Weighted cluster bounds for the infinite-U Hubbard model on a chain with hexagons and four sites per cell at n = 3/4

Spin-½ electrons move on an infinite one-dimensional lattice with sites A, B, C and D in each cell, and the operators c are projected so that no site is doubly occupied. Each cell's bonds, with the far end's cell offset in brackets, are of three types:
  α: A–D, B–C
  β: C–D, A–B(1)
  γ: B–C(1), D–A(1)
Each site has three bonds.

  H = −Σ_bonds t T_ij,

with T_ij = Σ_σ (c†_iσ c_jσ + h.c.) and n_i = n_i↑ + n_i↓. Here t = 1. There are n = 3/4 electrons per site, or 3 per cell, and e is the ground-state energy per site. How well do clusters of 2 to 10 sites bound e from below?

Bounds are rounded outwards (lower ones down, upper ones up), and a tiny safety margin can shift even round values. Unless stated otherwise, gaps and percentages come from the printed numbers.

Single bonds. Sharing each site's terms equally among its bonds writes H − μ Σ n_i, with μ = 3, as a sum of two-site operators h.
  α, 2 per cell: h = −T_12 − (n_1 + n_2). With N = 0 to 2 electrons the lowest levels are 0, −2 and −2.
  β, 2 per cell: the same h as α.
  γ, 2 per cell: the same h as α.
A cell has ⟨Σ n_i⟩ = 3, so e ≥ [2 × (−2) + 2 × (−2) + 2 × (−2) + 3 × 3]/4 = −0.7500.

Upper bounds come from trial states. Uncorrelated sites, filled at random, have energy 0. A Fermi sea with one fixed spin direction on each site (a net spin of 0.38 per site) gives e ≤ −0.5294. Matrix-product states of bond dimension 16, 40 and 100 give e ≤ −0.5583, −0.5722 and −0.5767. A gap is the distance from a lower bound to −0.5767, relative to the energy 0.5767 gained over the uncorrelated sites.

Anderson's clusters. Averaging a ground state over the lattice's symmetries keeps its energy and gives equivalent terms equal means. All sites are equivalent. So if a cluster operator h has the same total coefficient, for each type of term, as one cell of H − μ Σ n_i, then 4e − 3μ = ⟨h⟩, which is at least the lowest level λ of h over all sectors of particle number and Sᶻ. Each bound has its own best μ, and a cluster's means refer to a mixture of the lowest states of h with the right density. Several clusters (I, II, …) may share h, and then their λ add. In equal sharing, each of them counts once for every symmetric copy that it has per cell. The table gives the lower bound on e when each total is shared equally, and when the shares are optimized. Sites are named by position, so B1 is site B of cell 1.
row | sites | shape | bonds | largest sector | equal weights | optimized | gap | seconds
(a) | A0 C0 D0; A0 D0 A1 | path; path | 1α 1β; 1α 1γ | 6 | −0.8386 | −0.7501 | 30% | <0.1
(b) | A0 B0 B1 C1 | path | 1α 1β 1γ | 12 | −0.8091 | −0.7501 | 30% | <0.1
(c) | A0 C0 D0 A1 | star | 1α 1β 1γ | 12 | −0.8661 | −0.7501 | 30% | <0.1
(d) | A0 B0 C0 D0 C1 | path | 2α 1β 1γ | 30 | −0.7697 | −0.7137 | 24% | <0.1
(e) | A0 B0 C0 D0 A1 | tree | 2α 1β 1γ | 30 | −0.8208 | −0.7017 | 22% | <0.1
(f) | A0 B0 C0 D0 B1 C1 | 6-ring | 3α 2β 1γ | 90 | −0.7424 | −0.6925 | 20% | <0.1
(g) | A0 B0 B1 C1 D1 C2 | tree | 1α 2β 2γ | 90 | −0.7878 | −0.6751 | 17% | <0.1
(h) | A0 B0 C0 D0 A1 B1 C1 | 6-ring, one dangling site | 3α 2β 2γ | 210 | −0.7036 | −0.6794 | 18% | 0.3
(i) | A0 B0 D0 B1 C1 D1 C2 | tree | 2α 2β 2γ | 210 | −0.7474 | −0.6725 | 17% | 0.4
(j) | A0 B0 C0 D0 A1 B1 C1 D1 | three 6-rings | 4α 3β 2γ | 560 | −0.7087 | −0.6673 | 16% | 0.4
(k) | A0 B0 A1 B1 C1 D1 A2 C2 | tree | 2α 2β 3γ | 560 | −0.7883 | −0.6687 | 16% | 0.4
(l) | A0 B0 C0 D0 A1 B1 C1 D1 C2 | three 6-rings, one dangling site | 4α 3β 3γ | 1680 | −0.6784 | −0.6503 | 13% | 2
(m) | A0 B0 C0 D0 A1 B1 C1 D1 B2 C2 | five 6-rings | 5α 4β 3γ | 4200 | −0.6615 | −0.6358 | 10% | 5
With equal weights (c), (e), (g), (i), (j) and (k) each lose to some smaller cluster. Optimized, (l) with 9 sites beats every equal-weight row. At equal size, optimized (g) beats (f) and (i) beats (h) despite having fewer bonds.

Number the sites as listed, from 1. Row (d) has bonds α 14 23, β 34, γ 25. Its optimized weights, at μ = 2.19, round to
  h = −0.76 T_14 − 1.24 T_23 − 2 T_34 − 2 T_25 − 0.32 n_1 − 2.54 n_2 − 2.39 n_3 − 2.01 n_4 − 1.5 n_5.
With 0, 1, 2, … electrons the lowest levels are about 0.00, −4.98, −8.55, −9.429, −9.423, −8.76. The proved minimum gives e ≥ [−9.4293 + 2.19 × 3]/4 ≥ −0.7149. A separate certificate, not shown, has less rounded coefficients, and its own minimum over all particle numbers gives −0.7137.

Row (f) has bonds α 14 23 56, β 15 34, γ 26. Its optimized weights, at μ = 2.3, round to
  h = −0.55 T_14 − 1.45(T_23 + T_56)/2 − 2(T_15 + T_34)/2 − 2 T_26 − 2.27(n_1 + n_4)/2 − 4.43(n_2 + n_6)/2 − 2.5(n_3 + n_5)/2.
The levels are about 0.00, −4.40, −6.98, −8.95, −9.671, −9.668, −9.20. The proved minimum gives e ≥ [−9.6710 + 2.3 × 3]/4 ≥ −0.6928. A separate certificate with less rounded coefficients gives −0.6925.

Row (g) has bonds α 34, β 13 45, γ 24 36. Its optimized weights, at μ = 1.98, round to
  h = −2 T_34 − 2(T_13 + T_45)/2 − 2(T_24 + T_36)/2 − 1.12(n_1 + n_5)/2 − 1.12(n_2 + n_6)/2 − 5.68(n_3 + n_4)/2.
The levels are about 0.00, −5.27, −7.42, −8.12, −8.639, −8.641, −7.92. The proved minimum gives e ≥ [−8.6412 + 1.98 × 3]/4 = −0.6753. A separate certificate with less rounded coefficients gives −0.6751.

Row (l) has bonds α 14 23 58 67, β 16 34 78, γ 27 45 69. In its certificate, at μ = 1.77, h is the sum over rows of the coefficient times the average of the operators.
operators | equal share | mean at equal shares (uncertified) | optimized coefficient, rounded
T_ij on α bonds, total −2:
  T_14 | 1/4 | 0.43 | −0.45
  T_23 | 1/4 | 0.33 | −0.36
  T_58 | 1/4 | 0.33 | −0.34
  T_67 | 1/4 | 0.49 | −0.85
T_ij on β bonds, total −2:
  T_16 | 1/3 | 0.51 | −0.77
  T_34 | 1/3 | 0.51 | −0.46
  T_78 | 1/3 | 0.47 | −0.77
T_ij on γ bonds, total −2:
  T_27 | 1/3 | 0.47 | −0.89
  T_45 | 1/3 | 0.51 | −0.53
  T_69 | 1/3 | 0.41 | −0.58
n_i, total −7.08:
  n_1 | 1/9 | 0.77 | −0.68
  n_2 | 1/9 | 0.80 | −0.7
  n_3 | 1/9 | 0.79 | −0.4
  n_4 | 1/9 | 0.64 | −0.92
  n_5 | 1/9 | 0.79 | −0.46
  n_6 | 1/9 | 0.65 | −1.43
  n_7 | 1/9 | 0.66 | −1.66
  n_8 | 1/9 | 0.80 | −0.57
  n_9 | 1/9 | 0.87 | −0.26
The levels are about 0.00, −2.94, −4.82, −6.20, −7.09, −7.62, −7.910, −7.912, −7.65, −7.08. The proved minimum gives e ≥ [−7.9117 + 1.77 × 3]/4 ≥ −0.6505. A separate certificate with less rounded coefficients gives −0.6503. Equal weights let ⟨n_9⟩ exceed ⟨n_4⟩ by 0.23, and the optimum brings both to about 0.75.

Reweighting (l) gains 0.0281, or 28% of its gap at equal weights. By the unrounded bounds of separate runs, reweighting only n_i gives 88% of that gain and only T_ij gives 18%.

The gap 0.0736 of (l) splits among the terms of H by the difference of their uncertified means:
term | coefficient per site | mean in the bound | in the best trial state | part of the gap
T_ij on α bonds | −0.5 | 0.3934 | 0.3963 | −0.001
T_ij on β bonds | −0.5 | 0.4480 | 0.3855 | 0.031
T_ij on γ bonds | −0.5 | 0.4592 | 0.3717 | 0.044

Result: −0.6358 ≤ e ≤ −0.5767, a gap of 10%. The lower bound comes from row (m), by a separate certificate that is not shown. The best mean-field energy found, −0.5294, is too high by 0.0473 to 0.1064.